Weighted clusters for a compass-type model on a 1/5-depleted body-centred cubic lattice, K = (0.6, 1)

Spins 1/2 with Pauli matrices σ = (X, Y, Z) sit on an infinite body-centred cubic lattice with 1/5 of its sites removed. Its 3D cell has four sites (A1 to A4), and A2(−1,0,0) is A2 shifted by (−1,0,0) cells. Each cell's twelve bonds form two symmetry classes:
class 1, K₁ = 0.6: x-bonds A1–A2, A1–A2(−1,0,0), A1–A4, A1–A4(−1,0,0), A2–A3, A2–A3(1,0,0), A3–A4, A3–A4(−1,0,0) (making one-dimensional strands)
class 2, K₂ = 1: y-bonds A1–A3(0,−1,0), A1–A3(1,−1,0); z-bonds A2–A4(0,0,−1), A2–A4(−1,0,−1) (making chains)
H = Σ K σᵞᵢσᵞⱼ counts each bond once. Here γ is the bond's own axis. Bound the ground-state energy per site, e.

Bounds are rounded outwards (lower ones down, upper ones up), and a tiny safety margin can shift even round values. Unless stated otherwise, gaps and percentages come from the printed numbers.

Let k₁, k₂ be the means of ⟨σᵞσᵞ⟩ over each class. Then e = 1.2 k₁ + k₂. A symmetry that permutes the bonds' axes permutes X, Y and Z with them, by a rotation that includes time reversal if the permutation is odd. A site's half of its bonds splits by axis into anticommuting sums, with norms (1.2, 1) at A1. Their squares add, so e ≥ −√(1.2² + 1²) ≥ −1.5621.

Any state bounds e from above. These repeat a unit along the given cell vectors, perhaps with commuting or disjoint gates on top, so that interval arithmetic can evaluate them on the infinite lattice.
optimized unit | repeated by | e ≤
four unentangled spins | (1,0,0) (0,1,0) (0,0,1) | −1.2 + 10⁻⁶
four spins with 12 commuting gates exp(−iθSᶻSᶻ), one a bond, in local axes | (1,0,0) (0,1,0) (0,0,1) | −1.3019
one 16-site cluster | (3,−1,−1) (1,0,1) (0,1,0) | −1.2868
one 16-site cluster joined by four 4-site gates | (3,−1,−1) (1,0,1) (0,1,0) | −1.3072

For Anderson's cluster bound, spread one cell's total couplings, 4.8 for k₁ and 4 for k₂, over the matching terms in a cluster, to make an operator W. Averaged over its symmetry copies, ⟨W⟩ = 4e in the ground state, so e ≥ λ/4 for its lowest eigenvalue λ. The weights can be tuned, and other terms added with weights that cancel over equivalent places, since neither changes that average. These are six of 50 clusters tried with tuned weights, each the best trade-off of bound and simplicity in its size range, except V, picked as a weaker contrast:
I, A1 with two of its six neighbours and one further site: A1, A3(0,−1,0), A3(1,−1,0), A4(0,−1,0)
II, a square with two of its 15 neighbours and one further site: A1, A2, A4(−1,0,−1), A2(−1,0,0), A1(0,0,−1), A1(−1,0,−1), A3(0,−1,−1)
III, A1 with its six neighbours and two further sites: A1, A3(0,−1,0), A3(1,−1,0), A4(0,−1,0), A4, A4(−1,0,0), A2(0,0,1), A2, A2(−1,0,0)
IV, A1 with its six neighbours and four further sites: A1, A3(0,−1,0), A3(1,−1,0), A4(0,−1,0), A4, A4(−1,0,0), A2(0,0,1), A2, A2(−1,0,0), A1(1,0,0), A1(−1,0,0)
V, a square with seven of its 15 neighbours: A1, A2, A4(−1,0,−1), A2(−1,0,0), A3, A4, A4(−1,0,0), A1(1,0,0), A1(−1,0,0), A3(0,0,−1), A3(−1,0,−1)
VI, A1 with its six neighbours and six further sites: A1, A2, A2(−1,0,0), A3, A3(0,−1,0), A3(1,−1,0), A4(0,−1,0), A4, A4(−1,0,0), A2(0,0,1), A1(1,0,0), A1(−1,0,0), A4(−1,0,−1)

The table has certified lower bounds on e, with the number of free weights in brackets. The gap is from a row's best bound to the best trial state's energy, relative to that energy's magnitude, 1.3072.
cluster | sites | bonds by class | equal weights | tuned weights | added pair terms | added four-site terms | gap | seconds
I | 4 | 2+2 | −1.5621 | none free | none free | none free | 19% | <0.1
II | 7 | 4+4 | −1.4817 | −1.4018 (2) | −1.3666 (12) | −1.3644 (27) | 4.4% | 0.4
III | 9 | 6+4 | −1.5228 | −1.4002 (3) | −1.3530 (21) | not run | 3.5% | 0.9
IV | 11 | 10+6 | −1.4428 | −1.3786 (6) | −1.3298 (42) | not run | 1.7% | 8
V | 11 | 14+2 | −1.6908 | −1.4758 (6) | −1.3670 (45) | not run | 4.6% | 25
VI | 13 | 14+8 | −1.4252 | −1.3725 (9) | not run | not run | 5.0% | 16
On IV, tuned weights close 47% of the gap from −1.4428 and added pair terms 36%. The 9 sites of III beat the 11 of V by 0.014.

Number the sites of IV from 1 to 11. Each row's terms share its weight evenly.
for | terms | equal weight | mean in a ground state of that W | tuned weight
k₁ | 1–5, 1–6 | 0.96 | −0.695 | 2.9
k₁ | 1–8, 1–9 | 0.96 | −0.879 | 0.5
k₁ | 2–4, 3–4 | 0.96 | −0.805 | 1.1
k₁ | 5–10, 6–11 | 0.96 | −0.700 | 0.7
k₁ | 8–10, 9–11 | 0.96 | −0.871 | −0.4
k₂ | 1–2, 1–3 | 4/3 | −0.371 | 2.4
k₂ | 2–11, 3–10 | 4/3 | −0.479 | 0.4
k₂ | 5–7, 6–7 | 4/3 | −0.634 | 1.2
Equal weights let k₂ be −0.634 on 5–7 but −0.371 on the equivalent 1–2. Tuning gives these two terms the weights 0.60 and 1.2, and both means become −0.430 in a mixture of the tuned W's lowest states. With these rounded weights, interval Cholesky factorization proves W ≥ −5.5146, so e ≥ −1.3787. The table's −1.3786 comes from a separate certificate, with the weights tuned to seven decimals.

That optimum still tells apart operators that the lattice makes equivalent. Added terms equalize the sets (a), (b) and (c) in turn, each the best of up to four tried, using nine of the 36 further free weights.
set | added terms | mean just before its turn | weight
(a) | X₁X₁₀, X₁X₁₁ | 0.735 | −0.63
(a) | X₂X₃ | 0.707 | −0.85
(a) | X₅X₆ | 0.809 | 0.82
(a) | X₈X₉ | 1.000 | 0.66
(b) | Z₁Z₁₀, Z₁Z₁₁ | −0.044 | −0.25
(b) | Z₂Z₃ | −0.259 | 0.02
(b) | Y₅Y₆ | 0.066 | 0.15
(b) | Y₈Y₉ | 0.116 | 0.08
(c) | Y₁Y₁₀, Y₁Y₁₁ | 0.220 | −0.34
(c) | Y₂Y₃ | 0.233 | 0.46
(c) | Z₅Z₆ | 0.167 | −0.04
(c) | Z₈Z₉ | −0.046 | −0.08
The eight earlier weights are now 2.96, 2, 0.03, −0.01, −0.18, 3.33, 0.38, 0.29. With this rounding, W ≥ −5.3216, so e ≥ −1.3304, a gain of 0.0483. With unrounded weights, the three steps bring 48%, 45% and 7% of the gain. The table's −1.3298 comes from a separate certificate, with all 42 free weights tuned to seven decimals.

The best lower bound is the table's entry for IV with added pair terms, whose certificate isn't printed. So −1.3298 ≤ e ≤ −1.3072, which is 0.1072 to 0.1298 below the unentangled state's −1.2. Diagonalizing 16 sites with periods (2,0,0) (1,−1,1) (0,1,1) gives an uncertified −1.3182.
uncertified mean | optimum of cluster IV | best trial state | difference × coefficient in e
k₁ | −0.8398 | −0.9052 | −0.0785
k₂ | −0.3220 | −0.2211 | 0.1009
The last column adds up to 0.0224, which differs from cluster IV's gap of 0.0226 owing to rounding.

Retuning cluster IV, without added terms, at other values of K₁ gives these bounds, beside its uncertified means:
K₁ | e ≥ | k₁ | k₂
0 | −1.0001 | 0.00 | −1.00
0.2 | −1.0242 | −0.13 | −0.97
0.4 | −1.1283 | −0.43 | −0.79
0.8 | −1.7229 | −0.91 | −0.27
1 | −2.0944 | −0.95 | −0.20
1.4 | −2.8648 | −0.97 | −0.14
Used as a trial state at another K₁, the original ground state has energy e + (2k₁)(K₁ − 0.6), which can't be below that row's bound. Since e ≤ −1.3072, K₁ = 1.4 gives k₁ ≥ (−2.8648 + 1.3072)/1.6 ≥ −0.974 and K₁ = 0.4 gives k₁ ≤ (−1.1283 + 1.3072)/(−0.4) ≤ −0.447.